An off-centre donor in a parabolic well and a perpendicular magnetic field

The confinement has ω_z = 0.25, and B = 3 lies along z. In effective atomic units and without spin, H = ½(p + A)² + 0.03125(z − 2)² − 1/r, with A = (−1.5y, 1.5x, 0). Enclose E, the lowest level with L_z = m = −1, in the 3D continuum.

Bounds, including intermediate ones, are rounded outwards (lower ones down, upper ones up). Gaps and percentages come from the printed numbers.

In this sector H = H₀ − 1/r with H₀ = ½p² + 1.125ρ² + 0.03125z² − 0.125z − 1.375, where ρ² = x² + y². Its transverse frequency is 1.5. Its spectrum in the sector starts at E₀ = 2·1.5 + 0.5·0.25 − 1.5 = 1.625.

Dropping the harmonic terms leaves the Coulomb level n = 2, so E ≥ −1/8 − 1.5. By the diamagnetic inequality, 0.275(p + A)² − 1/r ≥ −0.5/0.55. The rest of H is at least 0.7588, so E ≥ −0.1503. The tangent 1.125ρ² ≥ 1.4309 − 0.455/ρ² turns |m| = 1 into 0.3 and n into 1.3, so dropping the well in z, E ≥ −0.3650. Giving 0.13p² to the attraction puts its level n = 2 at −0.125/0.26. Then H₀ − 0.13p² starts at 3.125·√0.74 − 1.5 ≥ 1.1882. Together, E ≥ 0.7074. From above, the trial function r e^(−λr) with nℓ = 2p has ⟨H⟩ = 0.5λ² − 0.5λ − 1.375 + (435/64)/λ², and λ = 2.1 gives E ≤ 1.3213.

To prove E ≥ ε, show that H − ε has no negative eigenvalue. For a share t of the kinetic energy, write H − ε = [t(p² + λ²)/2 − 1/r] + W. The bracket is diagonal in the Sturmians, which are Coulomb functions with the common exponent λ and ⟨1/r⟩ = 1. Its entries are tλn − 1, with n = radial nodes + ℓ + 1, so only the first few are negative. If W ≥ 0, then W ≥ WP(PWP)⁻¹PW for any projector P (Aronszajn), and with P on a few Sturmians that leaves a finite matrix. For one function φ, with w = ⟨s, Wφ⟩ on each Sturmian s, the determinant changes sign, so that one negative eigenvalue is lifted, if ⟨φ, Wφ⟩ + Σw²/(tλn − 1) < 0. Sturmians left out of a table have w = 0.

Take t = 0.201, λ = 2.2 and ε = 0.79. Then H₀ − 0.1005p² starts at 3.125·√0.799 − 1.5 ≥ 1.2933. That is at least ε + tλ²/2 = 1.27642, so W ≥ 0. For the single Sturmian φ with nℓ = 2p,
  Wφ = [3.5156/r − 4.585 + 1.125ρ² + 0.03125z² − 0.125z]φ.
The table has each operator's element between s and φ at λ = 1. By scaling, w is their sum with the weights −4.585/2.2 ≈ −2.0841, 1.125/2.2³ ≈ 0.10565, 0.03125/2.2³ ≈ 0.0029348 and −0.125/2.2² ≈ −0.025826, plus 3.5156 for s = φ.
s (nℓ) | overlap | ρ² | z² | z | w | tλn − 1 | w²/(tλn − 1)
2p | 2 | 12 | 3 | 0 | 0.6240 | −0.1156 | −3.368
3p | −1 | −18 | −9/2 | 0 | 0.1692 | 0.3266 | 0.08766
3d | 0 | 0 | 0 | 3 | −0.07748 | 0.3266 | 0.01838
4p | 0 | 18√10/5 | 9√10/10 | 0 | 1.211 | 0.7688 | 1.908
4d | 0 | 0 | 0 | −√6/2 | 0.03163 | 0.7688 | 0.0013
4f | 0 | −8√15/5 | 8√15/5 | 0 | −0.6365 | 0.7688 | 0.5270
5p | 0 | −6√5/5 | −3√5/10 | 0 | −0.2855 | 1.211 | 0.06731
5f | 0 | 2√30/5 | −2√30/5 | 0 | 0.2250 | 1.211 | 0.04180
The last column and ⟨φ, Wφ⟩ = 0.6240 add up to −0.093 < 0. That lifts the bracket's only negative entry, so E ≥ 0.79.

Now P takes all Sturmians with n ≤ N. The upper bound is Rayleigh–Ritz's in the same shells, with its own λ, and both are checked in interval arithmetic.
N | functions | λ | t | lower | upper | gap/binding | seconds, given λ
2 | 1 | 2.3 | 0.19 | 0.80 | 1.33 | 0.76 | 0.01
3 | 3 | 3 | 0.13 | 0.829 | 1.13 | 0.43 | 0.01
4 | 6 | 2.5 | 0.157 | 0.870 | 0.997 | 0.18 | 0.01
6 | 15 | 3 | 0.117 | 0.901 | 0.944 | 0.062 | 0.01
8 | 28 | 3 | 0.1149 | 0.9228 | 0.9312 | 0.012 | 0.02
11 | 55 | 3 | 0.1143 | 0.92599 | 0.92729 | 0.0019 | 0.03
15 | 105 | 4 | 0.0728 | 0.926475 | 0.926561 | 1.2e-4 | 0.05
21 | 210 | 4 | 0.07282 | 0.92650781 | 0.92650883 | 1.5e-6 | 0.3
29 | 406 | 5 | 0.0496 | 0.9265082203 | 0.9265082289 | 1.2e-8 | 0.5
The binding energy obeys 0.6984917711 ≤ E₀ − E ≤ 0.6984917797, and relative gaps use its lower end. The earlier lower bounds fall short of the best upper one by 365% (free atom), 154% (diamagnetic inequality), 185% (tangent), 31% (shared kinetic energy) and 20% (one-function projection). For a host like GaN (mass 0.22, permittivity 9.5) the energy unit is 66.3 meV, so this level lies about 46.3 meV below E₀ at 378 T.

Keeping only the lowest angular momenta, at N = 15 and the same λ, with t searched afresh:
max ℓ | its weight in ψ at N = 29 (uncertified) | lower | upper
1 | 0.8467 | 0.81 | 1.08
2 | 0.0298 | 0.850 | 1.08
3 | 0.0930 | 0.905 | 0.965
4 | 0.0101 | 0.908 | 0.960
5 | 0.0141 | 0.9211 | 0.939

The best Ritz function's moments (uncertified), with the first trial's in brackets, are ⟨1/r⟩ ≈ 0.843 (1.05), ⟨ρ²⟩ ≈ 1.21 (1.36), ⟨z²⟩ ≈ 1.14 (0.340) and ⟨z⟩ ≈ 0.410 (0).

Varying a factor on the confining frequencies:
factor | E₀ | binding at least | at most
0.3 | 1.5375 | 0.72713 | 0.72714
0.7 | 1.5875 | 0.72145 | 0.72146
1 | 1.625 | 0.69849 | 0.69850
1.4 | 1.675 | 0.65623 | 0.65624

The sector's lowest level of H + gz is concave in g, and its slope is the mean ⟨z⟩. So the chords between lower bounds at ±g and E ≤ 0.9265082289 enclose that mean.
g | lower at g | lower at −g | mean ≥ | ≤
0.04 | 0.9399213935 | 0.9067282250 | 0.33 | 0.50
0.004 | 0.9281156902 | 0.9248377226 | 0.401 | 0.418
0.0004 | 0.9266717694 | 0.9263440078 | 0.4088 | 0.4106